Onsager's bound for Hs

In atomic units and in the continuum, 108 electrons around a fixed charge 108 have H = Σ (pᵢ²/2 − 108/rᵢ) + Σ 1/rᵢⱼ, with 5778 pairs. Bound the lowest energy E.

Final and intermediate bounds are rounded outwards (lower ones down, upper ones up), with their coefficients rounded in the safe direction. Gaps and percentages come from the printed numbers.

1. Bare shells. The repulsion is positive and can be dropped. The levels −5832/n², with 2n² places each, fill as 2, 8, 18, 32, 48, so E ≥ −5832·(2 + 8/4 + 18/9 + 32/16 + 48/25) ≥ −57860.

2. Screened shells. Let v = δ/(e^(δr) − 1). Lowering the centrifugal 1/r² to v² + δv makes −108v solvable (Eckart), with levels −(108/n − nδ/2)²/2 for all ℓ < n. Once n²δ ≥ 216 a level counts as 0, which is higher. Their filled sum is at least
S = −(108 − δ/2)² − 4(54 − δ)² − 9(36 − 3δ/2)² − 16(27 − 2δ)² − 24(21.6 − 5δ/2)² = −57853.44 + 5832δ − 477δ²/2.
A cloud with potential Q(1/r − v) turns p²/2 − 108/r into Q/108 of the screened operator plus 1 − Q/108 of the bare one, and each is filled separately.

3. One kernel for everything. The kernel w = 1/r − v has a positive Fourier transform (Mathieu's inequality), and w(0) = δ/2. So the w-energy of 108 unit charges and a central −Q, self-energies included, isn't negative: Σ 1/rᵢⱼ ≥ QΣ w(rᵢ) − (108 + Q²)δ/4. Here and below, the rows show the best Q from a scan of integers, and a few others.
Q = 54: E ≥ (1/2)S − (1/2)·57860 − (108/4 + 2916/4)δ ≥ −57860 + 2160δ − 119.3δ², at least −48090 for δ = 9.1.
Q = 72: E ≥ (2/3)S − (1/3)·57860 − (108/4 + 5184/4)δ ≥ −57860 + 2565δ − 159δ², at least −47520 for δ = 8.1.
Q = 108: E ≥ S − (108/4 + 11664/4)δ ≥ −57860 + 2889δ − 238.5δ², at least −49120 for δ = 6.1.

4. Onsager's inequality. The kernel (1 − e^(−μr))/r < 1/r is positive definite, and completing its square about a potential u(r)/r with u(0) = 0 gives Σ 1/rᵢⱼ ≥ Σ u(rᵢ)/rᵢ − ½∫(u′² + u″²/μ²)dr − 54μ. For u = Q(1 − rv) the integral term is Q²(δ + δ³/(5μ²))(15 − π²)/36, and (15 − π²)/36 < 1/7. The best μ/δ is near (Q²/945)^(1/3).
Q = 54, μ = 1.5δ: E ≥ (1/2)S − (1/2)·57860 − (2916/7 + 2916/(35·1.5²) + 108·1.5/2)δ ≥ −57860 + 2381δ − 119.3δ², at least −45980 for δ = 10.
Q = 81, μ = 1.9δ: E ≥ (3/4)S − (1/4)·57860 − (6561/7 + 6561/(35·1.9²) + 108·1.9/2)δ ≥ −57860 + 3282δ − 178.9δ², at least −42810 for δ = 9.2.
Q = 108, μ = 2.3δ: E ≥ S − (11664/7 + 11664/(35·2.3²) + 108·2.3/2)δ ≥ −57860 + 3978δ − 238.5δ², at least −41280 for δ = 8.3.

5. A trial state. For this bound, take the filling 1s² 2p⁶ 2s² 3d¹⁰ 3s² 3p⁶ 4f¹⁴ 4s² 4p⁶ 4d¹⁰ 5g¹⁸ 5s² 5p⁶ 5d¹⁰ 5f¹², which needn't be the atom's own. Average over determinants and drop exchange. By Newton's theorem each pair repels by at most ⟨1/r⟩ of its later member, so each subshell sees a point charge Z* and can be hydrogenic. Within a nodeless one there is a further factor 1 − C(4n, 2n)/16ⁿ, at most 5/8 for 1s, 0.73 for 2p, 0.78 for 3d, 0.81 for 4f and 0.83 for 5g. Some combination of hydrogenic 4f and 5f is orthogonal to the 4f already chosen, and serves as 5f with energy at most −Z*²/50; likewise for 2s, 3s, 3p, 4s, 4p, 4d, 5s, 5p and 5d.
1s²: Z* = 108 − 5/16 = 107.6875, energy −2·107.6875²/2 ≤ −11596
2p⁶: Z* = 108 − 2 − 2.5·0.73 = 104.175, energy −6·104.175²/8 ≤ −8139
2s²: Z* = 108 − 8 − 0.5 = 99.5, energy −2·99.5²/8 ≤ −2475
3d¹⁰: Z* = 108 − 10 − 4.5·0.78 = 94.49, energy −10·94.49²/18 ≤ −4960
3s²: Z* = 108 − 20 − 0.5 = 87.5, energy −2·87.5²/18 ≤ −850
3p⁶: Z* = 108 − 22 − 2.5 = 83.5, energy −6·83.5²/18 ≤ −2324
4f¹⁴: Z* = 108 − 28 − 6.5·0.81 = 74.735, energy −14·74.735²/32 ≤ −2443
4s²: Z* = 108 − 42 − 0.5 = 65.5, energy −2·65.5²/32 ≤ −268
4p⁶: Z* = 108 − 44 − 2.5 = 61.5, energy −6·61.5²/32 ≤ −709
4d¹⁰: Z* = 108 − 50 − 4.5 = 53.5, energy −10·53.5²/32 ≤ −894
5g¹⁸: Z* = 108 − 60 − 8.5·0.83 = 40.945, energy −18·40.945²/50 ≤ −603
5s²: Z* = 108 − 78 − 0.5 = 29.5, energy −2·29.5²/50 ≤ −34
5p⁶: Z* = 108 − 80 − 2.5 = 25.5, energy −6·25.5²/50 ≤ −78
5d¹⁰: Z* = 108 − 86 − 4.5 = 17.5, energy −10·17.5²/50 ≤ −61
5f¹²: Z* = 108 − 96 − 5.5 = 6.5, energy −12·6.5²/50 ≤ −10
The sum is −35444, and rounding up, E ≤ −35440.

Result: −41280 ≤ E ≤ −35440. Relative to the trial state's total binding, 35440, the gaps are 63.3% (no repulsion), 34.1% (Onsager, one kernel) and 16.5% (Onsager). Screening with Q = 108 closes 74.0% of the first gap.

Uncertified slack: at Q = 108 and δ = 8.3 the true one-particle levels are 1s² −5392, 2s² −1044, 2p⁶ −1039, 3s² −277, 3p⁶ −272, 3d¹⁰ −261, 4s² −54, 4p⁶ −50, 4d¹⁰ −40, 4f¹⁴ −24, 5s² −0.36, with 46 left near zero. They sum to about −25047, against S ≈ −25878, so step 2 loses 831. A numerical mean field with exchange gives −37554, which is 2114 below the trial bound. That leaves 2895 of the gap 5840 to Onsager's step and that estimate's own error.

Second case. Onsager's bound for Cn⁴⁺. 108 electrons around a fixed charge 112 have H = Σ (pᵢ²/2 − 112/rᵢ) + Σ 1/rᵢⱼ, with 5778 pairs.

1. Bare shells. The levels −6272/n², with 2n² places each, fill as 2, 8, 18, 32, 48, so E ≥ −6272·(2 + 8/4 + 18/9 + 32/16 + 48/25) ≥ −62220.

2. Screened shells. Their filled sum is at least
S = −(112 − δ/2)² − 4(56 − δ)² − 9(112/3 − 3δ/2)² − 16(28 − 2δ)² − 24(22.4 − 5δ/2)² = −62218.24 + 6048δ − 477δ²/2.

3. One kernel for everything.
Q = 54: E ≥ (27/56)S − (29/56)·62220 − (108/4 + 2916/4)δ ≥ −62220 + 2160δ − 115.0δ², at least −52080 for δ = 9.4.
Q = 74: E ≥ (37/56)S − (19/56)·62220 − (108/4 + 5476/4)δ ≥ −62220 + 2600δ − 157.6δ², at least −51500 for δ = 8.2.
Q = 108: E ≥ (27/28)S − (1/28)·62220 − (108/4 + 11664/4)δ ≥ −62220 + 2889δ − 230.0δ², at least −53150 for δ = 6.3.

4. Onsager's inequality. The kernel (1 − e^(−μr))/r < 1/r is positive definite, and completing its square about a potential u(r)/r with u(0) = 0 gives Σ 1/rᵢⱼ ≥ Σ u(rᵢ)/rᵢ − ½∫(u′² + u″²/μ²)dr − 54μ. The best μ/δ is near (Q²/945)^(1/3).
Q = 54, μ = 1.5δ: E ≥ (27/56)S − (29/56)·62220 − (2916/7 + 2916/(35·1.5²) + 108·1.5/2)δ ≥ −62220 + 2381δ − 115.0δ², at least −49910 for δ = 10.
Q = 81, μ = 1.9δ: E ≥ (81/112)S − (31/112)·62220 − (6561/7 + 6561/(35·1.9²) + 108·1.9/2)δ ≥ −62220 + 3282δ − 172.5δ², at least −46610 for δ = 9.5.
Q = 108, μ = 2.3δ: E ≥ (27/28)S − (1/28)·62220 − (11664/7 + 11664/(35·2.3²) + 108·2.3/2)δ ≥ −62220 + 3978δ − 230.0δ², at least −45020 for δ = 8.6.
Q = 112, μ = 2.4δ: E ≥ S − (12544/7 + 12544/(35·2.4²) + 108·2.4/2)δ ≥ −62220 + 4064δ − 238.5δ², at least −44910 for δ = 8.5.

5. A trial state.
1s²: Z* = 112 − 5/16 = 111.6875, energy −2·111.6875²/2 ≤ −12474
2p⁶: Z* = 112 − 2 − 2.5·0.73 = 108.175, energy −6·108.175²/8 ≤ −8776
2s²: Z* = 112 − 8 − 0.5 = 103.5, energy −2·103.5²/8 ≤ −2678
3d¹⁰: Z* = 112 − 10 − 4.5·0.78 = 98.49, energy −10·98.49²/18 ≤ −5389
3s²: Z* = 112 − 20 − 0.5 = 91.5, energy −2·91.5²/18 ≤ −930
3p⁶: Z* = 112 − 22 − 2.5 = 87.5, energy −6·87.5²/18 ≤ −2552
4f¹⁴: Z* = 112 − 28 − 6.5·0.81 = 78.735, energy −14·78.735²/32 ≤ −2712
4s²: Z* = 112 − 42 − 0.5 = 69.5, energy −2·69.5²/32 ≤ −301
4p⁶: Z* = 112 − 44 − 2.5 = 65.5, energy −6·65.5²/32 ≤ −804
4d¹⁰: Z* = 112 − 50 − 4.5 = 57.5, energy −10·57.5²/32 ≤ −1033
5g¹⁸: Z* = 112 − 60 − 8.5·0.83 = 44.945, energy −18·44.945²/50 ≤ −727
5s²: Z* = 112 − 78 − 0.5 = 33.5, energy −2·33.5²/50 ≤ −44
5p⁶: Z* = 112 − 80 − 2.5 = 29.5, energy −6·29.5²/50 ≤ −104
5d¹⁰: Z* = 112 − 86 − 4.5 = 21.5, energy −10·21.5²/50 ≤ −92
5f¹²: Z* = 112 − 96 − 5.5 = 10.5, energy −12·10.5²/50 ≤ −26
The sum is −38642, and rounding up, E ≤ −38640.

Result: −44910 ≤ E ≤ −38640. Relative to the trial state's total binding, 38640, the gaps are 61.0% (no repulsion), 33.3% (Onsager, one kernel) and 16.2% (Onsager). Screening with Q = 112 closes 73.4% of the first gap.

Uncertified slack: at Q = 112 and δ = 8.5 the true one-particle levels are 1s² −5805, 2s² −1128, 2p⁶ −1122, 3s² −302, 3p⁶ −296, 3d¹⁰ −285, 4s² −61, 4p⁶ −56, 4d¹⁰ −46, 4f¹⁴ −29, 5s² −0.66, with 46 left near zero. They sum to about −27153, against S ≈ −28042, so step 2 loses 889. A numerical mean field with exchange gives −40933, which is 2293 below the trial bound. That leaves 3088 of the gap 6270 to Onsager's step and that estimate's own error.